Two bosons in a one-dimensional trap with a point barrier

Two identical bosons A of mass 1 move on a continuous line, each in a harmonic trap with ħ = ω = 1, at whose centre sits a fixed point barrier B. Pairs repel by gδ(x − x′), with g(AA) = 5 and g(AB) = 2. E is the third level of odd parity.

Bounds are rounded outwards (lower ones down, upper ones up). Gaps come from the printed numbers.

In mass-scaled coordinates this is a plane oscillator, where a pair of reduced mass μ makes a δ line of strength γ = g√μ: 5√(1/2) = 3.5355 for AA and 2√1 = 2.0000 for AB. Each ordering fills a wedge of angle φ, with cos²φ = (1/2) × 1/1² = 1/2 (45.00°) for AAB and φ = 90° for ABA. Free levels are 2, 4, 4, 6, 6, 6, 8, 8, …, and hard cores on all three pairs give 3 + 180°/45.00° in AAB, so 4 ≤ E ≤ 7.

In the free states with (3, 0) and (1, 2) quanta along and across AA, √π V = 3.5355 × [[1, 0], [0, 1/2]] + 2 × 2.0000 × [[5/16, 0.1083], [0.1083, 7/16]] ≈ [[4.786, 0.433], [0.433, 3.518]], with eigenvalues 3.384 and 4.920, so first order estimates 4 + 4.920/√π = 6.776.

Weinstein weakens each line by letting it act on only n Hermite modes. With G their free resolvent, each negative eigenvalue of 1/γ + G(ε) is a level lifted above ε. Take ε = 4.74 and the mode x exp(−x²/2), which leaves 3.24 for the motion across. On one line G = Γ(−1.37)/2Γ(−0.87) = −0.1690. Between lines whose directions differ by θ, √π G = Σⱼ C(2j, j) 4⁻ʲ cos²ʲ⁻¹θ (cos²θ − 2j sin²θ)/(2j + 2 − ε):
AA and AB, θ = 45.00°: √(1/2) × [−1/2.74 + (1/4)/0.74 − (9/32)/1.26 − (25/128)/3.26 − (245/2048)/5.26 + …], so the whole series gives G = −0.1397
AB and the other AB, θ = 180° − 90.00°: G = 0 at a right angle.
On AA and the normalized sum of the AB modes (whose coupling to AA gains √2), 1/γ + G = [[0.2828 − 0.1690, −0.1976], [−0.1976, 0.5000 − 0.1690 + 0]], with eigenvalues −0.0031 and 0.448. Of three free levels under 4.74, two can stay, so E ≥ 4.74. At 4.79, [[0.150, −0.212], [−0.212, 0.367]] lifts zero of three, too few.

Rayleigh–Ritz with polynomials in each wedge's polar coordinates gives upper bounds. Gaps are relative to the shift from 4, about 1.53.
n | trial functions | lower | upper | gap | time
1 | hard cores | 4.74 | 7.00 | 148% | 80 ms
2 | hard cores | 5.28 | 7.00 | 112% | 80 ms
4 | 40 | 5.5247 | 5.5315 | 0.44% | 90 ms
8 | 84 | 5.52923 | 5.52963 | 0.026% | 0.14 s
16 | 180 | 5.529574 | 5.529623 | 0.0032% | 0.27 s
32 | 288 | 5.5296153 | 5.5296223 | 0.00046% | 0.68 s
So 5.5296153 ≤ E ≤ 5.5296223. Eight modes give 4.583 without AA (whose trial ⟨V⟩ is 0.355) and 4.726 without AB (whose trial ⟨V⟩ is 0.470).

The same methods enclose the other low levels of this symmetry.
level | free | bounds (lower at n = 8) | all cores hard
lowest | 2 | [3.652061, 3.652148] | 1 + 180°/45.00° ≈ 5.000 in AAB
second | 4 | [4.737804, 4.737805] | 1 + 360°/90.00° ≈ 5.000 in ABA
fourth | 6 | [6.699005, 6.699008] | 3 + 360°/90.00° ≈ 7.000 in ABA
fifth | 6 | [7.328358, 7.328368] | 5 + 180°/45.00° ≈ 9.000 in AAB
sixth | 6 | [7.4337, 7.4349] | 1 + 360°/45.00° ≈ 9.000 in AAB

Scaling all couplings:
g(AA), g(AB) | lower at n = 16 | upper
0.5, 0.2 | 4.2562151 | 4.2562159
2.5, 1 | 4.987950 | 4.987975
10, 4 | 6.075584 | 6.075623
50, 20 | 6.7842509 | 6.7842536